Inner projections for two electrons on a sphere around a magnetic monopole

Two electrons on a sphere that is pierced evenly by five flux quanta have H = ½(π₁² + π₂²) + V, with V = 20/r along the chord r, for unit radius. For a radius of 20 bohr the energy is E/400 hartree. The π are kinetic momenta, every Landau level is kept, and there is no Zeeman term. E is the lowest level with total angular momentum 0, whose states are spatially antisymmetric.

Bounds are rounded outwards (lower ones down, upper ones up). Gaps come from the printed numbers.

Write the state as f(r) times the free state in the lowest Landau level. On f, H = 5/2 + K + V, and means ⟨…⟩ have the weight r¹¹ on [0, 2]. Here Krᵏ = ¼k(k + 12) rᵏ − k(k + 10) rᵏ⁻², so Kr = −11/r + (13/4)r and Kr² = −24 + 7r². Its levels are 0, 7, 16, 27, … ⟨Krᵏ⟩ = 0 and ⟨r⟩ = 24/13 give ⟨r⁻¹⟩ = 6/11, ⟨r²⟩ = 24/7, ⟨r³⟩ = 32/5, ⟨r⁴⟩ = 12 and ⟨r⁵⟩ = 384/17.

Schwarz's inequality gives V ≥ |g⟩⟨g|/⟨g²/V⟩ for any g. Choosing g = (K − ε)f makes this weaker repulsion solvable: it lifts as many of K's levels above ε as the quadratic form G = ⟨fg⟩ + ⟨g²/V⟩ has negative directions. Try f = 1 + (20/11)r, with Kf = −20/r + (65/11)r and 1/V = r/20:
⟨f²⟩ = ⟨1 + (40/11)r + (400/121)r²⟩ = 1 + 960/143 + 9600/847 = 209731/11011
⟨f Kf⟩ = ⟨−20/r − 400/11 + (65/11)r + (1300/121)r²⟩ = −120/11 − 400/11 + 120/11 + 31200/847 = 400/847
⟨rf²⟩ = ⟨r + (40/11)r² + (400/121)r³⟩ = 24/13 + 960/77 + 2560/121 = 390568/11011
⟨rf Kf⟩ = ⟨−20 − (400/11)r + (65/11)r² + (1300/121)r³⟩ = −20 − 9600/143 + 1560/77 + 8320/121 = 20780/11011
⟨r(Kf)²⟩ = ⟨400/r − (2600/11)r + (4225/121)r³⟩ = 2400/11 − 4800/11 + 27040/121 = 640/121.
So G ≈ 0.73672 − 19.236ε + 1.7735ε², negative from 0.038 to 10.808. K's next level is 7, so this proves only E − 5/2 ≥ 7. This f has the exact cusp, so (K + V)f = 400/11 + (65/11)r, with mean 10.82396 and variance 0.203. Temple's bound would need a mean below the free level 7.

At ε = 10.8, two levels must be lifted:
f = 1 + 0.46r − 0.53r²
g = −5.06/r + 1.92 − 3.473r + 2.014r²
⟨fg⟩ ≈ −0.1584
⟨g²/V⟩ ≈ 0.05326;
f = 1 + 0.25r + 1.1r²
g = −2.75/r − 37.2 − 1.8875r − 4.18r²
⟨fg⟩ ≈ ⟨−2.75/r − 37.8875 − 14.2125r − 45.57188r² − 3.12125r³ − 4.598r⁴⟩ ≈ −297.0244
⟨g²/V⟩ ≈ ⟨0.378125/r + 10.23 + 69.71106r + 8.171r² + 15.72773r³ + 0.788975r⁴ + 0.87362r⁵⟩ ≈ 297.0072.
G ≈ [[−0.10514, −0.00294], [−0.00294, −0.0172]] is negative definite, so E − 5/2 ≥ 10.8. Bazley's projection on 1, 2, 4 and 8 of K's eigenfunctions gives 7.000, 10.8006165, 10.80061881 and 10.800619276.

Building f from the first n of 1, r, r², …, with Rayleigh–Ritz in the same, encloses E − 5/2. Gaps are relative to V's shift of this level, about 10.8.
n | lower | upper | gap | time
2 | 10.8002 | 10.8016 | 0.013% | 10 ms
3 | 10.8006180 | 10.8006205 | 2.3×10⁻⁵% | 10 ms
4 | 10.80061927926 | 10.80061927930 | 3.7×10⁻¹⁰% | 10 ms
So 13.30061927926 ≤ E ≤ 13.30061927930.